Necessary and sufficient conditions for the Pöschl–Teller well to bind

In the continuum in three dimensions, H = −∇² − g v(r) (ħ = 1, mass ½), with v(r) = sech²(r). For angular momenta ℓ = 0, 1, 2, 4, 6, 7 and 8, bound the coupling at which the first bound state appears.

Bounds and their coefficients are rounded outwards (lower bounds down, sufficient couplings up). The table of lower bounds and the errors come from the printed numbers.

With t = ln r and λ = ℓ + ½, a sector binds exactly when some w(t), which stands for √r times the radial function, has ∫(w′² + λ²w²) dt < g∫q w² dt, where q = r²v. Hölder's inequality and the sharp Sobolev inequality on the line then require g^p I(p) ≥ C(2λ)^(2p−1), with I(p) = ∫q^p dt and C = p^p Γ(p)²/((p − 1)^(p−1) Γ(2p)) (Glaser–Martin–Grosse–Thirring). p = 1 is Bargmann's condition.

I(1) = ∫ r sech²(r) dr ≈ 0.693147, so g ≥ 2.8853λ
I(5/4) = ∫ r^(3/2) (sech(r))^(5/2) dr ≈ 0.498275, so g ≥ 4.5018λ^(6/5)
I(3/2) = ∫ r² sech³(r) dr ≈ 0.367096, so g ≥ 4.9811λ^(4/3)
I(2) = ∫ r³ sech⁴(r) dr ≈ 0.208395, so g ≥ 5.0588λ^(3/2)
I(3) = ∫ r⁵ sech⁶(r) dr ≈ 0.0739129, so g ≥ 4.6011λ^(5/3)
I(4) = ∫ r⁷ sech⁸(r) dr ≈ 0.0279591, so g ≥ 4.1962λ^(7/4)
I(6) = ∫ r¹¹ sech¹²(r) dr ≈ 0.00437960, so g ≥ 3.6885λ^(11/6)
p → ∞ is Hardy's bound. q peaks at r ≈ 1.20, where dq/dr = 2r(1 − r tanh(r)) sech²(r) vanishes, and q ≤ 0.43923 gives g ≥ 2.2767λ².

The resulting lower bounds on g are:
ℓ | p = 1 | 5/4 | 3/2 | 2 | 3 | 4 | 6 | ∞
0 | 1.44 | 1.959 | 1.976 | 1.78 | 1.44 | 1.24 | 1.03 | 0.569
1 | 4.32 | 7.32 | 8.55 | 9.293 | 9.04 | 8.53 | 7.75 | 5.12
2 | 7.21 | 13.5 | 16.9 | 19.9 | 21.188 | 20.85 | 19.7 | 14.2
4 | 12.9 | 27.3 | 37.0 | 48.2 | 56.4 | 58.34 | 58.13 | 46.1
6 | 18.7 | 42.5 | 60.4 | 83.8 | 104.1 | 111.0 | 114.07 | 96.1
7 | 21.6 | 50.5 | 73.1 | 103 | 132 | 142.6 | 148.29 | 128
8 | 24.5 | 58.7 | 86.4 | 125 | 162 | 177 | 186.5 | 164

As v never rises, the s wave also needs √g ∫√v dr ≥ π/2 (Calogero–Cohn), and ∫√v dr ≈ 1.57080 gives g ≥ 0.99. Martin's s-wave condition is g² ∫v dr ∫r²v dr ≥ 1. Here ∫v dr ≈ 1.00000 and ∫r²v dr ≈ 0.822467, so g ≥ 1.10.

Any trial w gives a sufficient coupling, the left side's integral over the right's. Calogero's has a kink at r = R, and the Sobolev optimizers are smooth.
ℓ = 0: √min(r/R, R/r) with R = 1.1 gives 1/0.43946, or 2.28. √sech(ln r) gives (3π/8)/0.586156, or 2.0099.
ℓ = 1: min(r/R, R/r)^(3/2) with R = 1.1 gives 3/0.23927, or 12.54. sech(3 ln(r/1.1)/2) gives 4/0.426013, or 9.390.
ℓ = 2: min(r/R, R/r)^(5/2) with R = 1.2 gives 5/0.16018, or 31.3. sech²(5 ln(r/1.1)/4) gives 8/0.376282, or 21.261.
ℓ = 4: min(r/R, R/r)^(9/2) with R = 1.2 gives 9/0.094456, or 95.3. sech³(3 ln(r/1.2)/2) gives (576/35)/0.279661, or 58.85.
ℓ = 6: min(r/R, R/r)^(13/2) with R = 1.2 gives 13/0.066477, or 196. sech⁵(13 ln(r/1.2)/10) gives (6656/231)/0.252063, or 114.32.
ℓ = 7: min(r/R, R/r)^(15/2) with R = 1.2 gives 15/0.057841, or 260. sech⁵(3 ln(r/1.2)/2) gives (2560/77)/0.222826, or 149.21.
ℓ = 8: min(r/R, R/r)^(17/2) with R = 1.2 gives 17/0.051174, or 333. sech⁸(17 ln(r/1.2)/16) gives (32768/715)/0.243389, or 188.30.

A validated node count gives the true thresholds, and relative errors are measured from the middle of its interval. The table has them for the better upper bound and for the best finite p above. Its last columns share out the latter's loss, unless that is negligible, between the two inequalities, in the true state (uncertified).
ℓ | between | upper bound's error | p | its error | Hölder's share | Sobolev's
0 | 1.99999 and 2.00001 | 0.50% | 3/2 | 1.2% | 76% | 24%
1 | 9.3590 and 9.3591 | 0.33% | 2 | 0.71% | 70% | 30%
2 | 21.2332 and 21.2333 | 0.13% | 3 | 0.21% | 77% | 23%
4 | 58.601 and 58.602 | 0.42% | 4 | 0.45% | 60% | 40%
6 | 114.1657 and 114.1658 | 0.14% | 6 | 0.084% | 67% | 33%
7 | 148.775 and 148.776 | 0.29% | 6 | 0.33% | 56% | 44%
8 | 187.937 and 187.938 | 0.19% | 6 | 0.76% | 54% | 46%